A two-electron CdTe quantum dot in a magnetic field

Two electrons move in a continuous plane with ħω₀ = 5 meV of parabolic confinement and a perpendicular field of 2 T. CdTe is modelled by one band with m* = 0.096, dielectric constant 10.2 and |g*| = 1.6, taking 1 hartree = 27211.4 meV and μ_B = 0.057884 meV/T as exact. Is the ground state a singlet or a triplet?

Bounds on ε, on energies and on the fields at which levels change order are rounded outwards (lower ones down, upper ones up). Percentages come from the printed bounds.

In meV, ½ħω_c = 0.057884 × 2/0.096 = 1.20592, ħω = √(5² + 1.20592²) = 5.14337, and the effective hartree is 27211.4 × 0.096/10.2² = 25.1086. So the relative motion is p² + r²/4 + λ/r with λ = √(25.1086/5.14337) = 2.20947. If λ/r raises its lowest level of angular momentum m by ε, the energy is 5.14337(2 + m + ε) − 1.20592m, less 1.6 × 0.057884 × 2 = 0.18523 for the triplets of odd m. Only m ≥ 0 can win.

In the free state, Bazley gives ε ≥ min(λ/⟨r⟩, 2), and first order ε ≤ λ⟨r⟩/(2m + 1). The tangent 1/r ≥ 3/2a − r²/2a³ leaves an oscillator.
m | ⟨r⟩ | Bazley | a | tangent | first order
0 | √(π/2) | 1.762 | 1.9 | 1.7443 + 1(√0.3557 − 1), so 1.340 | 2.770
1 | (3/2)√(π/2) | 1.175 | 2.3 | 1.4410 + 2(√0.6368 − 1), so 1.036 | 1.385
2 | (15/8)√(π/2) | 0.940 | 2.6 | 1.2747 + 3(√0.7486 − 1), so 0.870 | 1.039

Now let f be that state times n powers of r. Rayleigh–Ritz gives upper bounds, and the inner projection λ/r ≥ λ|g⟩⟨g|r|g⟩⁻¹⟨g|, on the functions g = (free Hamiltonian − energy)f, gives lower ones.
m | at λ = 0 | simple bounds | n = 8
0 | 10.287 | [19.349, 24.534] | [19.81905, 19.81906]
1 | 14.039 | [20.082, 21.163] | [20.47100, 20.47101]
2 | 18.162 | [22.996, 23.506] | [23.24662, 23.24663]
The tangent at a = 3 puts m = 3 above 25.837 even with the Zeeman term, and rises by about 3.5 for each further m. So the ground state is the m = 0 singlet, with the m = 1 triplet 0.65194 to 0.65196 meV higher. Of the listed m, the simple bounds would leave m = 0 and 1 open.

The first five m have these energies at other fields, where a higher m may lie lower.
B (T) | ħω | λ | m = 0 | m = 1 | m = 2 | m = 3 | m = 4
0 | √(25 + 0²) = 5.000 | 2.241 | [19.364, 19.365] | [21.333, 21.334] | [25.010, 25.011] | [29.257, 29.258] | [33.760, 33.761]
0.5 | √(25 + 0.3015²) = 5.009 | 2.239 | [19.393, 19.394] | [21.019, 21.020] | [24.448, 24.449] | [28.355, 28.356] | [32.612, 32.613]
1 | √(25 + 0.6030²) = 5.036 | 2.233 | [19.479, 19.480] | [20.771, 20.772] | [23.968, 23.969] | [27.552, 27.553] | [31.579, 31.580]
3 | √(25 + 1.809²) = 5.317 | 2.173 | [20.367, 20.368] | [20.414, 20.415] | [22.824, 22.825] | [25.275, 25.276] | [28.547, 28.548]
4 | √(25 + 2.412²) = 5.551 | 2.127 | [21.103, 21.104] | [20.576, 20.577] | [22.673, 22.674] | [24.642, 24.643] | [27.626, 27.627]
6 | √(25 + 3.618²) = 6.172 | 2.017 | [23.029, 23.030] | [21.442, 21.443] | [23.043, 23.044] | [24.192, 24.193] | [26.744, 26.745]

These selected pairs of levels provably change order:
m | n | between (T) | width/upper end | time
0 and 1 | 2 | 2.90 and 3.17 | 8.5% | 0.32 s
0 and 1 | 3 | 3.07879 and 3.07936 | 0.019% | 0.25 s
0 and 1 | 4 | 3.07897 and 3.07899 | 0.00065% | 0.26 s
1 and 3 | 8 | 12.70131 and 12.70132 | 7.9×10⁻⁵% | 0.27 s